Ising model on the fluorite lattice, with J₁, W and h

The infinite fluorite lattice has sites (0,0,0) of type A and (1,1,−1), (1,1,1) of type B, repeated with periods (2,2,0), (2,0,2) and (0,2,2), with metric R² = x² + y² + z². Each site has a spin σ = ±1, and H = Σ J σᵢσⱼ + Σ W σᵢσⱼσₖ − Σ h σᵢ, counting each pair once, with couplings labelled by symmetry class. W acts on every image of the triangle (0,0,0), (2,2,0), (1,1,1) (4 per site).

class | R² | example | pairs per site
1 | 3 | (0,0,0) to (1,1,1), A–B | 8/3

Bound the ground-state energy per site, E₀, for (J₁, W, h) = (3, 1, 12), (2, 1, 13) and (3, 1, 1).

With spatial averages M = ⟨σ⟩, C = ⟨σᵢσⱼ⟩ and T = ⟨σᵢσⱼσₖ⟩, the energy per site is E = (8/3)J₁C₁ + 4WT − (1/3)hM_A − (2/3)hM_B. An inequality that holds in every state of a small cluster can be averaged over all the cluster's symmetry images. That makes it a linear constraint on these moments in any configuration, periodic or not. Below, a, b, c, … are the values on a cluster's sites, in order, and brackets give the classes of their pairs. Each step adds a constraint that the last optimum violates, and minimizes E again. The steps were picked from a wider search, with the final certificate known.

For (3, 1, 12), E = −4M_A − 8M_B + 8C₁ + 4T. Term by term, E ≥ −24 at the moments (M_A, M_B, C₁, T) = (1, 1, −1, −1).
On the pair a (0,0,0), b (1,1,1) [types AB; in class 1], L₁ = ⟨(1−a)(1−b)⟩ = 1 − M_A − M_B + C₁ ≥ 0. It was −2 at the last optimum; now linear programming gives E ≥ −16 at (−1, 1, −1, −1).
On the triangle a (0,0,0), b (2,2,0), c (1,1,1) [types AAB], add these lines, whose means follow the arrows:
  a + b → 2M_A
  ac + bc → 2C₁
  2abc → 2T
Over 2³ states the least sum is −2, so L₂ = 1 + M_A + C₁ + T ≥ 0. It was −2; now E ≥ −12 at (0, 1, 0, −1).
On the tetrahedron a (0,0,0), b (2,2,0), c (1,1,1), d (2,0,2) [types AABA], add:
  −c → −M_B
  abc + acd + bcd → 3T
Over 2⁴ states the least sum is −2, so L₃ = 2 − M_B + 3T ≥ 0. It was −2; now E ≥ −32/3 at (−1/3, 1, −1/3, −1/3).
On the centred tetrahedron a (0,0,0), b (2,2,0), c (1,1,1), d (2,0,2), e (0,2,2) [types AABAA], add:
  a + b + d + e → 4M_A
  −4c → −4M_B
  ac + bc + cd + ce → 4C₁
  2(abc + acd + ace + bcd + bce + cde) → 12T
Over 2⁵ states the least sum is −8, so L₄ = 2 + M_A − M_B + C₁ + 3T ≥ 0. It was −2/3; now E ≥ −10 at (−1/2, 1, −1/2, 0).
The certificate is E + 10 = 6L₁ + L₂ + L₄ + (1 − M_B), in which no term is negative. From above, a search of periodic cells suggests σ = −1 only at (0,0,0), (2,2,0), (0,2,2), with periods (4,0,0), (0,4,0), (0,0,4) (12-site cell). Per cell 24 of 32 pairs are antiparallel, which matches the optimum, so E₀ = −10.
Relative to the ordering energy (a uniformly random configuration’s energy minus this one’s), 10, the gap went 140%, 60%, 20%, 6.7%, 0, and dropping one constraint reopens it to 113% (L₁), 6.7% (L₂) or 6.7% (L₄). For general couplings the multipliers are (8J₁ + h)/6 on L₁, (8J₁ − 8W − h)/4 on L₂, (24W + h − 8J₁)/12 on L₄ and (5h − 8J₁ − 24W)/12 on (1 − M_B). Varying h alone, the proof holds for 48/5 ≤ h ≤ 16. Below 48/5 the structure is beaten by σ = +1 on type A and σ = −1 on type B, with moments (1, −1, −1, −1). Above 16 it is beaten by σ = −1 only where y ≡ 0 mod 4 (6-site cell), with moments (0, 1, 0, −1/3).

For (2, 1, 13), E = −(13/3)M_A − (26/3)M_B + (16/3)C₁ + 4T. With L₁ to L₄, E ≥ −10 at (0, 1, 0, −1/3).
The certificate is E + 10 = (29/6)L₁ + (5/6)L₃ + (1/2)L₄ + (5/2)(1 − M_B). Take σ = −1 only where y ≡ 0 mod 4 (6-site cell). Per cell 8 of 16 pairs are antiparallel, which matches the optimum, so E₀ = −10.
Relative to the ordering energy, 10, dropping one constraint reopens the gap to 97% (L₁), 17% (L₃) or 3.3% (L₄). As M_A = −(1/2)L₁ − (1/2)L₃ + (1/2)L₄ + (1/2)(1 − M_B), any configuration within ε of E₀ has −(3/5)ε ≤ M_A ≤ ε.

For (3, 1, 1), E = −(1/3)M_A − (2/3)M_B + 8C₁ + 4T. With L₁ to L₄, E ≥ −35/3 at (1, −1, −1, −1).
The certificate is E + 35/3 = (2/3)L₁ + (1/3)L₂ + 7(1 + C₁) + (11/3)(1 + T). Take σ = +1 on type A and σ = −1 on type B. Per cell 8 of 8 pairs are antiparallel, which matches the optimum, so E₀ = −35/3.
For general couplings the multipliers are 2h/3 on L₁, h/3 on L₂, (8J₁ − 3h)/3 on (1 + C₁) and (12W − h)/3 on (1 + T). Varying h alone, the proof holds for 0 ≤ h ≤ 8.

The searches whose results were kept took 0.8 s.